Lehmann's bounds on three ¹Σg⁺ levels of two electrons on four charges 5/4 (line with spacings R, 3R/2 and R, R = 1.5 bohr)

Two electrons move in the continuum around fixed point charges: X(1), X(2), X(3) and X(4) lie on a line in that order, with spacings R, 3R/2 and R, where R = 1.5. In atomic units Ĥ = h₁ + h₂ + 1/r₁₂, with h = −∇²/2 − (5/4)/r_X(1) − (5/4)/r_X(2) − (5/4)/r_X(3) − (5/4)/r_X(4). Energies omit the Coulomb energy among the centres, 2·(25/16)/1.5 + (25/16)/2.25 + 2·(25/16)/3.75 + (25/16)/5.25 ≈ 3.909. The point group is D∞h, of whose rotations about the z axis only multiples of 45° are used to sort the states. In the sector ¹Σg⁺ (totally symmetric), the levels are E₀ ≤ E₁ ≤ …, with each multiplet counted once. Enclose the lowest few together.

Energy bounds are rounded outwards (lower ones and ρ down, upper ones up), and certified gaps are rounded up. Heights above E₀ and their percentages come from the printed bounds.

The states of h below −0.67 are counted by the eigenvalues above 1 of its Birman–Schwinger kernel. Expanding that in 1540 Sturmians, with a bound on the rest, shows that eigenvalue number 24 is at most 0.986, so there are only 23: 5×σg + 4×σu + 3×πu + 2×πg + δg + δu. Gaussian orbitals |i⟩ approximate those, and σg + πg more allow for correlation. Bounds on their residuals prove h ≥ Σ eᵢ|i⟩⟨i| − 0.67(1 − P), where P projects on all 26. These are the main ones used below, with their radius about the centre of charge, their mean inverse distance from each kind of centre (which shows where they sit) and their e:

orbital | √⟨r²⟩ | ⟨1/r_X(1)⟩ | ⟨1/r_X(2)⟩ | e
1σg | 1.76 | 0.53 | 0.87 | −2.6088
1σu | 2.12 | 0.64 | 0.79 | −2.4339
2σg | 2.51 | 0.71 | 0.56 | −1.8564
2σu | 2.69 | 0.65 | 0.67 | −1.5404
3σg | 3.1 | 0.31 | 0.43 | −1.1871
4σg | 4.4 | 0.33 | 0.33 | −0.8766

Without repulsion a configuration has its bare energy, the sum of its e. A state with an electron outside P is only known to lie above −2.6088 − 0.67 = −3.2788, a ceiling on every bound from these orbitals. Bazley's projection restores part of the repulsion: by Cauchy–Schwarz, 1/r₁₂ is at least the operator that is (Q r₁₂ Q)⁻¹ on a set Q of configurations and 0 elsewhere, so that replacement lowers every level.

Alone in Q, a configuration is lifted by 1/⟨r₁₂⟩, which is less than its true ⟨1/r₁₂⟩, while the others stay at their bare energies. The lowest few are:

sector | configuration | bare | ⟨r₁₂⟩ | bare + 1/⟨r₁₂⟩ | ⟨1/r₁₂⟩
¹Σg⁺ | (1σg)² | −2.6088 − 2.6088 = −5.2176 | 2.222 | −4.77 | 0.633
¹Σg⁺ | (1σu)² | −2.4339 − 2.4339 = −4.8678 | 2.617 | −4.49 | 0.597
¹Σg⁺ | 1σg 2σg | −2.6088 − 1.8564 = −4.4652 | 2.599 | −4.08 | 0.615
¹Σg⁺ | 1σu 2σu | −2.4339 − 1.5404 = −3.9743 | 2.846 | −3.62 | 0.626
¹Σg⁺ | 1σg 3σg | −2.6088 − 1.1871 = −3.7959 | 3.342 | −3.50 | 0.394
¹Σg⁺ | (2σg)² | −1.8564 − 1.8564 = −3.7128 | 3.099 | −3.39 | 0.513
¹Σg⁺ | 1σg 4σg | −2.6088 − 0.8766 = −3.4854 | 4.324 | −3.25 | 0.333

That projection supplies a ρ ≤ Eₙ. Take the lowest n Ritz functions ψ of K correlated Gaussians, with upper bounds λ and residuals r = (Ĥ − λ)ψ. If their matrix of (Ĥ − x)(Ĥ − ρ) has k negative eigenvalues, then at least k levels lie between x and ρ, so Eₙ₋ₖ > x. That is Lehmann's bound. Even with half its kinetic energy, h is certified to stay above −3.8. So with T the electrons' kinetic energy and any s > 0, Ĥ + c ≥ (T + s)/2 for c = 7.6 + s/2. Dividing the product by Ĥ + c gives a weighted bound, in which (ρ + c)μ takes the place of ‖r‖² when x is near λ, for a certified μ ≥ 2⟨r|(T + s)⁻¹|r⟩. For comparison, "one by one" estimates the gap from applying that to single functions from the top down, each taking as its ρ the better of the result for the level above and Bazley's bound on it.

¹Σg⁺ has 6·7/2 (σg⊗σg) + 4·5/2 (σu⊗σu) + 3·4/2 (πu⊗πu) + 3·4/2 (πg⊗πg) + 1·2/2 (δg⊗δg) + 1·2/2 (δu⊗δu) = 45 configurations. With Q made from the lowest orbitals:

orbitals | size of Q | E₀ ≥ | E₁ ≥ | E₂ ≥ | E₃ ≥
1 | 1 | −4.8678 | −4.7676 | −4.4652 | −3.9743
2 | 2 | −4.7834 | −4.4652 | −4.3476 | −3.9743
3 | 4 | −4.7724 | −4.3371 | −4.0000 | −3.9743
4 | 6 | −4.7722 | −4.3224 | −3.9963 | −3.7959
8 | 8 | −4.7703 | −4.3172 | −3.9956 | −3.7959
12 | 15 | −4.7677 | −4.3098 | −3.9923 | −3.5334
23 | 36 | −4.7661 | −4.3028 | −3.9778 | −3.5256
24 | 42 | −4.7659 | −4.2986 | −3.9738 | −3.5220
26 | 45 | −4.7658 | −4.2954 | −3.9732 | −3.5218

Take n = 3, ρ = −3.522, s = 2 and c = 8.6. In brackets is each Ritz value's gap to its weighted lower bound, with both rounded outwards:

K | λ₀ | λ₁ | λ₂ | seconds
12 | −4.734 (0.179) | −4.207 (0.595) | −3.892 (0.734) | 0.3
24 | −4.748 (0.065) | −4.239 (0.150) | −3.924 (0.264) | 0.8
48 | −4.754 (0.012) | −4.248 (0.029) | −3.934 (0.059) | 2.3
96 | −4.7551 (0.0017) | −4.2498 (0.0037) | −3.9359 (0.0083) | 7.7
192 | −4.75526 (0.00016) | −4.25003 (0.00039) | −3.93623 (0.00088) | 28
384 | −4.755280 (0.000013) | −4.250056 (0.000036) | −3.936256 (0.000077) | 120

At K = 384, the certified gaps compare with the estimates from the matrix's diagonal alone:

level | ‖r‖²/(ρ − λ) | unweighted gap | μ(ρ + c)/(ρ − λ) | weighted gap | one by one
E₀ | 0.0338/1.233280 ≈ 0.027 | 0.028 | 2.91×10⁻⁶·5.078/1.233280 ≈ 1.2×10⁻⁵ | 0.000013 | 2.5×10⁻⁵
E₁ | 0.0343/0.728056 ≈ 0.047 | 0.048 | 5.01×10⁻⁶·5.078/0.728056 ≈ 3.5×10⁻⁵ | 0.000036 | 7.4×10⁻⁵
E₂ | 0.0368/0.414256 ≈ 0.089 | 0.089 | 6.21×10⁻⁶·5.078/0.414256 ≈ 7.6×10⁻⁵ | 0.000077 | 7.6×10⁻⁵

level | leading configurations (uncertified) | best enclosure | height above E₀
E₀ | (1σg)² 74%, (1σu)² 22% | [−4.755293, −4.755280] | —
E₁ | (1σu)² 63%, (1σg)² 22% | [−4.250092, −4.250056] | [0.505188, 0.505237] (±0.0048%)
E₂ | 1σg 2σg 75%, 1σu 2σu 10% | [−3.936333, −3.936256] | [0.818947, 0.819037] (±0.0055%)